Weighted cluster bounds for the t–J model on the chain with third-neighbour bonds at n = 3/5

Spin-½ electrons move on an infinite one-dimensional lattice, and the operators c are projected so that no site is doubly occupied. The bonds are of two types:
  α (first neighbours): j–(j+1), with t = 1, J = 0.5
  β (third neighbours): j–(j+3), with t = −0.3, J = 0.04
Each site has four bonds.

  H = Σ_bonds [−t T_ij + J(S_i·S_j − (1/4) n_i n_j)],

with T_ij = Σ_σ (c†_iσ c_jσ + h.c.), n_i = n_i↑ + n_i↓ and S_i the spin at i. There are n = 3/5 electrons per site, and e is the ground-state energy per site. How well do clusters of 2 to 10 sites bound e from below?

Bounds are rounded outwards (lower ones down, upper ones up). Unless stated otherwise, gaps and percentages come from the printed numbers.

Single bonds. Sharing each site's terms equally among its bonds writes H − μ Σ n_i, with μ = 1, as a sum of two-site operators h.
  α, 1 per cell: h = −T_12 + 0.5 S_1·S_2 − 0.125 n_1 n_2 − 0.25(n_1 + n_2). With N = 0 to 2 electrons the lowest levels are 0, −1.25 and −1.
  β, 1 per cell: h = 0.3 T_12 + 0.04 S_1·S_2 − 0.01 n_1 n_2 − 0.25(n_1 + n_2). The levels are 0, −0.55 and −0.54.
A cell has ⟨Σ n_i⟩ = 0.6, so e ≥ −1.25 − 0.55 + 1 × 0.6 = −1.2000.

Upper bounds come from trial states. Uncorrelated sites, filled at random, have energy about −0.0486. A Fermi sea with one fixed spin direction on each site (a net spin of 0.30 per site) gives e ≤ −0.6428. Matrix-product states of bond dimension 16, 40 and 100 give e ≤ −0.7071, −0.7112 and −0.7124. A gap is the distance from a lower bound to −0.7124, relative to the energy −0.0486 + 0.7124 = 0.6638 gained over the uncorrelated sites.

Anderson's clusters. Averaging a ground state over the lattice's symmetries keeps its energy and gives equivalent terms equal means. So if a cluster operator h has the same total coefficient, for each type of term, as one cell of H − μ Σ n_i, then e − 0.6μ = ⟨h⟩, which is at least the lowest level λ of h over all sectors of particle number and Sᶻ. Each bound has its own best μ, and a cluster's means refer to a mixture of the lowest states of h with the right density. The table gives the lower bound on e when each total is shared equally, and when the shares are optimized.
row | sites | shape | bonds | largest sector | equal weights | optimized | gap | seconds
(a) | 0 1 3 | path | 1α 1β | 6 | −1.0864 | −1.0673 | 53% | <0.1
(b) | 0 1 2 3 | 4-ring | 3α 1β | 12 | −0.8726 | −0.8654 | 23% | <0.1
(c) | 0 1 2 4 | star | 2α 1β | 12 | −0.9426 | −0.9399 | 34% | <0.1
(d) | 0 1 2 3 4 | three 4-rings | 4α 2β | 30 | −0.8437 | −0.7971 | 13% | <0.1
(e) | 0 2 3 4 6 | star | 2α 2β | 30 | −0.9081 | −0.9061 | 29% | <0.1
(f) | 0 1 2 3 4 5 | five 4-rings | 5α 3β | 90 | −0.7815 | −0.7688 | 8.5% | 0.1
(g) | 0 1 2 3 4 6 | three 4-rings, one dangling site | 4α 3β | 90 | −0.8206 | −0.7930 | 12% | 0.3
(h) | 0 1 2 3 4 5 6 | seven 4-rings | 6α 4β | 210 | −0.7805 | −0.7615 | 7.4% | 0.3
(i) | 0 2 3 4 5 6 8 | three 4-rings, two dangling sites | 4α 4β | 210 | −0.8232 | −0.7912 | 12% | 0.3
(j) | 0 1 2 3 4 5 6 7 | nine 4-rings | 7α 5β | 560 | −0.7669 | −0.7450 | 4.9% | 0.7
(k) | 0 1 2 3 4 5 6 7 8 | eleven 4-rings | 8α 6β | 1680 | −0.7581 | −0.7384 | 3.9% | 1
(l) | 0 1 2 3 4 5 6 7 8 9 | 13 4-rings | 9α 7β | 4200 | −0.7586 | −0.7339 | 3.2% | 8
With equal weights (e), (i) and (l) each lose to some smaller cluster. Optimized, (j) with 8 sites beats every equal-weight row.

Number the sites as listed, from 1. Row (a) has bonds α 12, β 13. Its optimized weights, at μ = 0.24, round to
  h = −T_12 + 0.3 T_13 + 0.5 S_1·S_2 + 0.04 S_1·S_3 − 0.125 n_1 n_2 − 0.01 n_1 n_3 − 0.24 n_1 − 0.1 n_2 + 0.1 n_3.
With 0, 1, 2, … electrons the lowest levels are about 0.00, −1.210, −1.212, −0.75. The proved minimum gives e ≥ −1.2116 + 0.24 × 0.6 = −1.0676. A separate certificate, not shown, has less rounded coefficients, and its own minimum over all particle numbers gives −1.0673.

Row (d) has bonds α 12 23 34 45, β 14 25. Its optimized weights, at μ = 0.03, round to
  h = −0.41(T_12 + T_45)/2 − 0.59(T_23 + T_34)/2 + 0.3(T_14 + T_25)/2 − 0.1(S_1·S_2 + S_4·S_5)/2 + 0.6(S_2·S_3 + S_3·S_4)/2 + 0.04(S_1·S_4 + S_2·S_5)/2 − 0.255(n_1 n_2 + n_4 n_5)/2 + 0.13(n_2 n_3 + n_3 n_4)/2 − 0.01(n_1 n_4 + n_2 n_5)/2 + 0.18(n_1 + n_5)/2 − 0.09(n_2 + n_4)/2 − 0.12 n_3.
The levels are about 0.00, −0.50, −0.816, −0.818, −0.816, −0.48. The proved minimum gives e ≥ −0.8181 + 0.03 × 0.6 = −0.8001. A separate certificate with less rounded coefficients gives −0.7971.

Row (f) has bonds α 12 23 34 45 56, β 14 25 36. Its optimized weights, at μ = 0.297, round to
  h = −0.334(T_12 + T_56)/2 − 0.467(T_23 + T_45)/2 − 0.199 T_34 + 0.175(T_14 + T_36)/2 + 0.125 T_25 + 0.127(S_1·S_2 + S_5·S_6)/2 + 0.226(S_2·S_3 + S_4·S_5)/2 + 0.147 S_3·S_4 + 0.022(S_1·S_4 + S_3·S_6)/2 + 0.018 S_2·S_5 − 0.09(n_1 n_2 + n_5 n_6)/2 − 0.098(n_2 n_3 + n_4 n_5)/2 + 0.063 n_3 n_4 + 0.005(n_1 n_4 + n_3 n_6)/2 − 0.015 n_2 n_5 − 0.027(n_1 + n_6)/2 − 0.081(n_2 + n_5)/2 − 0.189(n_3 + n_4)/2.
The levels are about 0.00, −0.41, −0.79, −0.947, −0.947, −0.902, −0.68. The proved minimum gives e ≥ −0.9471 + 0.297 × 0.6 = −0.7689. A separate certificate with less rounded coefficients gives −0.7688.

Row (k) has bonds α 12 23 34 45 56 67 78 89, β 14 25 36 47 58 69. In its certificate, at μ = 0.27, h is the sum over rows of the coefficient times the average of the operators.
operators | equal share | mean at equal shares (uncertified) | optimized coefficient, rounded
T_ij on α bonds, total −1:
  T_12, T_89 | 1/4 | 0.68 | −0.08
  T_23, T_78 | 1/4 | 0.56 | −0.22
  T_34, T_67 | 1/4 | 0.59 | −0.32
  T_45, T_56 | 1/4 | 0.54 | −0.38
T_ij on β bonds, total 0.3:
  T_14, T_69 | 1/3 | −0.35 | 0.05
  T_25, T_58 | 1/3 | −0.31 | 0.12
  T_36, T_47 | 1/3 | −0.29 | 0.13
S_i·S_j on α bonds, total 0.5:
  S_1·S_2, S_8·S_9 | 1/4 | −0.11 | 0.05
  S_2·S_3, S_7·S_8 | 1/4 | −0.05 | 0.1
  S_3·S_4, S_6·S_7 | 1/4 | −0.01 | 0.16
  S_4·S_5, S_5·S_6 | 1/4 | −0.06 | 0.19
n_i n_j on α bonds, total −0.125:
  n_1 n_2, n_8 n_9 | 1/4 | 0.25 | 0
  n_2 n_3, n_7 n_8 | 1/4 | 0.28 | −0.065
  n_3 n_4, n_6 n_7 | 1/4 | 0.27 | −0.04
  n_4 n_5, n_5 n_6 | 1/4 | 0.29 | −0.02
S_i·S_j on β bonds, total 0.04:
  S_1·S_4, S_6·S_9 | 1/3 | −0.03 | 0.04
  S_2·S_5, S_5·S_8 | 1/3 | −0.07 | 0.03
  S_3·S_6, S_4·S_7 | 1/3 | −0.10 | −0.03
n_i n_j on β bonds, total −0.01:
  n_1 n_4, n_6 n_9 | 1/3 | 0.34 | 0.03
  n_2 n_5, n_5 n_8 | 1/3 | 0.33 | −0.01
  n_3 n_6, n_4 n_7 | 1/3 | 0.34 | −0.03
n_i, total −0.27:
  n_1, n_9 | 2/9 | 0.64 | −0.03
  n_2, n_8 | 2/9 | 0.57 | −0.02
  n_3, n_7 | 2/9 | 0.61 | −0.04
  n_4, n_6 | 2/9 | 0.58 | −0.12
  n_5 | 1/9 | 0.61 | −0.06
The levels are about 0.00, −0.35, −0.64, −0.79, −0.879, −0.901, −0.901, −0.885, −0.84, −0.64. The proved minimum gives e ≥ −0.9006 + 0.27 × 0.6 = −0.7386. A separate certificate with less rounded coefficients gives −0.7384. Equal weights let ⟨T_12⟩ exceed ⟨T_45⟩ by 0.14, and the optimum brings both to about 0.58.

Reweighting (k) gains 0.0197, or 43% of its gap at equal weights. By the unrounded bounds of separate runs, reweighting only T_ij gives 22% of that gain, only S_i·S_j gives 18%, only n_i gives 6% and only n_i n_j gives 5%. Reweighting all but T_ij gives 61%, all but S_i·S_j gives 66%, all but n_i gives 98% and all but n_i n_j gives 99%.

The gap 0.0260 of (k) splits among the terms of H by the difference of their uncertified means:
term | coefficient per site | mean in the bound | in the best trial state | part of the gap
T_ij on α bonds | −1 | 0.5767 | 0.5781 | −0.001
T_ij on β bonds | 0.3 | −0.3081 | −0.2071 | 0.030
S_i·S_j on α bonds | 0.5 | −0.0544 | −0.0615 | −0.004
n_i n_j on α bonds | −0.125 | 0.2836 | 0.2826 | 0.0001
S_i·S_j on β bonds | 0.04 | −0.0789 | −0.0659 | 0.001
n_i n_j on β bonds | −0.01 | 0.3404 | 0.3500 | −0.0001

Result: −0.7339 ≤ e ≤ −0.7124, a gap of 3.2%. The lower bound comes from row (l), by a separate certificate that is not shown. The best mean-field energy found, −0.6428, is too high by 0.0696 to 0.0911.